⁶⁰Zn in the f7/2–p3/2 shell model with a surface delta force, spin 3

⁶⁰Zn is modelled as ten protons and ten neutrons outside an inert ⁴⁰Ca core, in the finite basis of the orbits 0f7/2 and 1p3/2 at ε = 0 and 2.1 MeV. They interact only through the surface delta force −4πA δ(Ω₁₂), with all radial integrals set to 1 and A = 0.25 MeV for pairs of isospin 0 and 0.4 MeV for isospin 1. Bound E, the lowest of the 62 levels with spin I = 3.

Bounds are rounded outwards (lower ones down, upper ones up). Gaps come from the printed numbers.

Diagonal elements of the interaction V, in MeV:
f7/2–f7/2, J = 0…7: −1.60, −0.52, −0.38, −0.25, −0.19, −0.23, −0.09, −0.41
f7/2–p3/2, J = 2…5: −0.34, −0.38, −0.03, −0.67 (T = 0) and −0.82, 0, −0.25, 0 (T = 1)
p3/2–p3/2, J = 0…3: −0.80, −0.30, −0.16, −0.30
Between J = 0 pairs in f7/2, p3/2, V ≈ [−1.60, −1.13; −1.13, −0.80].

Average over all determinants of protons (f7/2)⁸ (p3/2)², neutrons (f7/2)⁸ (p3/2)². Pair counts times means of the unrounded V, isospin 0 then 1, are 36·(−0.3333) + 84·(−0.2286) for f7/2–f7/2, 16·(−0.3750) + 48·(−0.2000) for f7/2–p3/2 and 2.5·(−0.3000) + 3.5·(−0.2667) for p3/2–p3/2. With Σε = 8.4, this centroid, taken without regard to spin, is −40.08.

H is the sum over 190 pairs of V + (ε₁ + ε₂)/19, whose lowest eigenvalues, with their (J, T), are at least −2.331 (0, 1), −1.275 (2, 1), −0.819 (5, 0), −0.806 (3, 0), −0.752 (1, 0), −0.408 (7, 0) and −0.385 (4, 1). So E ≥ 190·(−2.331) ≥ −442.89. By Yang's bound one pair state holds at most 20·6/(2·24) = 5/2 pairs, so filling the multiplets gives E ≥ (15/2)·(−2.331) + (75/2)·(−1.275) + (55/2)·(−0.819) + (35/2)·(−0.806) + (15/2)·(−0.752) + (75/2)·(−0.408) + 55·(−0.385) ≥ −144.04.

Minimizing ⟨H⟩ over two-body density matrices that obey necessary conditions gives a lower bound. Coupled to good angular momentum, the matrix has 30 entries, with ⟨I²⟩ = 12 (which fixes the spin only on average). D, Q and G require ⟨O†O⟩ ≥ 0 for O = aa, a†a† and a†a, and T1 and T2 require ⟨O†O + OO†⟩ ≥ 0 for a†a†a† and a†a†a, in blocks labelled by the rank and isospin of O. Where a row's optimum clearly violates a block not yet imposed, one is named.
conditions | blocks, largest size | E ≥ | gap | violated eigenvalue | time
D | 12, 3 | −279.02 | 9938% | G(1, 0): −12 | 20 ms
DQ | 24, 3 | −44.27 | 157% | G(1, 0): −0.59 | 40 ms
DG | 28, 4 | −44.53 | 168% | Q(0, 1): −0.29 | 50 ms
DQG | 40, 4 | −42.89 | 99% | T2(3/2, 1/2): −0.16 | 60 ms
+T1 | 58, 12 | −42.89 | 99% | T2(3/2, 1/2): −0.15 | 0.1 s
+T2 | 79, 34 | −42.34 | 76% | – | 0.4 s
From above, diagonalization (334 states, 0.2 s) gives −40.51. So −42.34 ≤ E ≤ −40.51 MeV, with the lower bound from the +T2 row, whose own certificate isn't printed. Gaps to that upper bound are shares of 2.40 MeV, the depth of V's lowest eigenvalue.

In the trial state, the DQG certificate's squares make up its gap of 2.38 MeV (G 68%, Q 32%). Of its 16 G blocks, these matter most. Listed, from unrounded values, are the lowest eigenvalue at the DQ optimum, the MeV lost if the block is dropped, its squares' value in the trial state, and the main transitions in its leading square.
block | eigenvalue | loss | value | transitions
(0, 1) | −0.04 | 0.22 | 0.55 | 76% f7/2→f7/2, 24% p3/2→p3/2
(3, 0) | −0.59 | 0.20 | 0.48 | 55% p3/2→p3/2, 42% f7/2→f7/2
(5, 0) | −0.15 | 0.079 | 0.51 | 88% p3/2→f7/2, 11% f7/2→p3/2
(2, 1) | 0.05 | 0.013 | 0.02 | 93% p3/2→f7/2, 5% f7/2→f7/2

The orbits' occupations (uncertified), and the number of pairs in the fullest J = 0 isotriplet:
optimum | f7/2 | p3/2 | pairs
DQ | 14.38 | 5.62 | 6.09
DQG | 15.10 | 4.90 | 3.51
+T1 | 15.09 | 4.91 | 3.52
+T2 | 15.10 | 4.90 | 3.33
diagonalization | 15.68 | 4.32 | 2.94

The lowest level of each of these spins, with the same H, has these two lower bounds and upper bound:
I | DQG | +T2 | E ≤
0 | −43.35 | −42.98 | −42.86
1 | −43.30 | −42.92 | −40.45
2 | −43.15 | −42.70 | −42.06
3 | −42.89 | −42.34 | −40.51
4 | −42.47 | −41.84 | −40.75
5 | −41.86 | −41.20 | −39.18
6 | −41.09 | −40.41 | −38.91
These figures can't order I = 1 against I = 0. Above the I = 0 level, I = 2 lies at 0.16 to 0.92, I = 4 lies at 1.02 to 2.23 and I = 3 lies at 0.52 to 2.47 MeV, and I = 5 and 6 lie above it too. A mixture of the I = 0 and 6 trial states has the same ⟨I²⟩ as I = 3 and an energy of at most −41.73, so no further positivity condition could lift that spin's bound above that energy.